Casimir inequalities for a spin-(½, ½, 1) Heisenberg strip with three sites, one square and two pentagons per cell

Each cell n ∈ ℤ has spins aₙ, bₙ and cₙ of lengths ½, ½ and 1 (ħ = 1), and

H = Σₙ [aₙ·cₙ + aₙ·aₙ₊₁ + aₙ·bₙ₊₁ + bₙ·cₙ₊₁ + cₙ·aₙ₊₂].

Bound the ground-state energy per cell, e, in exact rationals by adding angular momenta.

Bounds and percentage ranges are rounded outwards (lower ends down, upper ends up), but a fraction's decimal after ≈ is rounded to the nearest. The gap and percentages come from the printed bounds.

Averaged over n, let x = ⟨aₙ·cₙ⟩, y = ⟨aₙ·aₙ₊₁⟩, z = ⟨aₙ·bₙ₊₁⟩, u = ⟨bₙ·cₙ₊₁⟩ and v = ⟨cₙ·aₙ₊₂⟩, so that e = x + y + z + u + v. A block here is two groups of spins, with one coupling inside each and one between them. The pairs in a group of total length A add up to [A(A + 1) − Σs(s + 1)]/2, and groups of lengths A ≥ B have a scalar product in [−B(A + 1), AB]. A block's lowest level is a linear inequality on the means, and a linear program combines these.

Single bonds give x ≥ −1, y ≥ −3/4, z ≥ −3/4, u ≥ −1 and v ≥ −1, so e ≥ −1 − 3/4 − 3/4 − 1 − 1 = −9/2 = −4.5.

Blocks of three spins:
- a₃·(c₁ + c₃) ≥ −½×(2 + 1), so x + v ≥ −3/2 (the last optimum had −2).
- a₂·(a₁ + a₃) ≥ −½×(1 + 1), so y ≥ −1/2 (was −3/4).
- b₂·(a₁ + c₃) ≥ −½×(3/2 + 1), so z + u ≥ −5/4 (was −7/4).
Then e = (x + v) + y + (z + u) ≥ −3/2 − 1/2 − 5/4 = −13/4 = −3.25. An optimal point is x = −3/4, y = −1/2, z = −1/4, u = −1, v = −3/4.

Blocks of four spins:
- a₃·(c₁ + a₂ + c₃) ≥ −½×(5/2 + 1), so x + y + v ≥ −7/4 (was −2).
Then e = (x + y + v) + (z + u) ≥ −7/4 − 5/4 = −3. An optimal point is x = −1, y = −1/4, z = −1/4, u = −1, v = −1/2. Such blocks of five or six gain nothing in x, y, z, u and v alone.

Bring in the uncoupled p = ⟨bₙ·aₙ₊₁⟩ and q = ⟨aₙ·aₙ₊₂⟩, which must cancel in the end:
- a₃·(c₁ + a₂ + c₃ + a₄ + b₄) ≥ −½×(7/2 + 1), so x + 2y + z + v ≥ −9/4.
- a₃·(c₁ + a₂ + c₃ + a₄) ≥ −½×(3 + 1), so x + 2y + v ≥ −2.
- With a₂ + c₂ of length ½ or 3/2, (b₁ + a₄)·(a₂ + c₂) + a₂·c₂ is at least −1 − 1 = −2 or −5/2 + 1/2 = −2, so x + u + v + p + q ≥ −2.
- With a₁ + b₂ of length 0 or 1, −2 a₃·(a₁ + b₂) + a₁·b₂ is at least 0 − 3/4 = −3/4 or −1 + 1/4 = −3/4, so z − 2p − 2q ≥ −3/4.
Then e = (1/4)(x + 2y + z + v) + (1/4)(x + 2y + v) + (1/2)(x + u + v + p + q) + (1/2)(z + u) + (1/4)(z − 2p − 2q) ≥ −9/16 − 1/2 − 1 − 5/8 − 3/16 = −23/8 = −2.875. An optimal point is x = −3/4, y = −3/8, z = −1/4, u = −1, v = −1/2, p = 1/5, q = 1/20.

All two-group blocks of up to six among nine consecutive spins (ordered a₁, b₁, c₁, a₂, …), with 24 unknowns, give e ≥ −2.6959 from 23 inequalities, a separate certificate that is not printed. The uncoupled p and q were picked with hindsight, by trying subsets of the means in this program's certificate.

From above, take products of blocks in which two groups at full length are coupled to their least total spin. The projection theorem gives the moments, and a bond between blocks has their product. Periods of 1, 2 and 3 cells were searched.
- Single spins, repeated every two cells: point a₁, b₂, c₂ up and b₁, c₁, a₂ down. Then x = −1/2, y = −1/4, z = 1/4, u = −1/2 and v = −1/2, so e ≤ −3/2 = −1.5.
- Pairs, repeated every two cells: couple c₂ with b₁ to total spin ½, pointing up, so that ⟨b₁·c₂⟩ = −1, ⟨cᶻ₂⟩ = 2/3 and ⟨bᶻ₁⟩ = −1/6; likewise c₃ with b₂, pointing down; point a₁ up and a₂ down. Then x = −1/3, y = −1/4, z = 1/12, u = −1 and v = −1/3, so e ≤ −11/6 ≈ −1.8333.
- Up to five spins, repeated every cell: couple b₁ + a₂ (spin 1) with c₂ to a singlet, so that, for example, ⟨b₁·c₂⟩ = −1. Then x = −1, y = 0, z = 0, u = −1 and v = 0, so e ≤ −2.

Numerically, locally translation-invariant density matrices on 9 spins certify e ≥ −2.578 (0.4 s for the best cluster tried), and a matrix-product state of bond dimension 32 certifies e ≤ −2.382 (1 s). The gap between the rational bounds −2.6959 (from all two-group blocks) and −2 is 0.696, about 29% of |e| ≈ 2.382. By the numerical bounds, the rational lower bound's own error is 16 to 46% of that gap.

The matrix-product state has x = −0.535, y = −0.254, z = −0.013, u = −0.963, v = −0.617, p = 0.159 and q = 0.148 (uncertified). Its excess over −23/8, which includes its own error, is the sum of each inequality's slack times its multiplier:

inequality | slack | multiplier | product
x + 2y + z + v ≥ −9/4 | 0.577 | 1/4 | 0.144
x + 2y + v ≥ −2 | 0.340 | 1/4 | 0.085
x + u + v + p + q ≥ −2 | 0.192 | 1/2 | 0.096
z + u ≥ −5/4 | 0.274 | 1/2 | 0.137
z − 2p − 2q ≥ −3/4 | 0.123 | 1/4 | 0.031

These products, from the rounded means, add up to 0.493.

With coupling J on the v bonds, e = x + y + z + u + Jv. Keep to coupled pairs. Other blocks then matter too:
- a₁·(c₁ + a₂) ≥ −½×(3/2 + 1), so x + y ≥ −5/4.

J | optimal x, y, z, u, v | e ≥
0 to 1 | −1, −1/4, −1/4, −1, −1/2 | −5/2 − (1/2)J
1 to 4 | −1/2, −1/4, −1/4, −1, −1 | −2 − J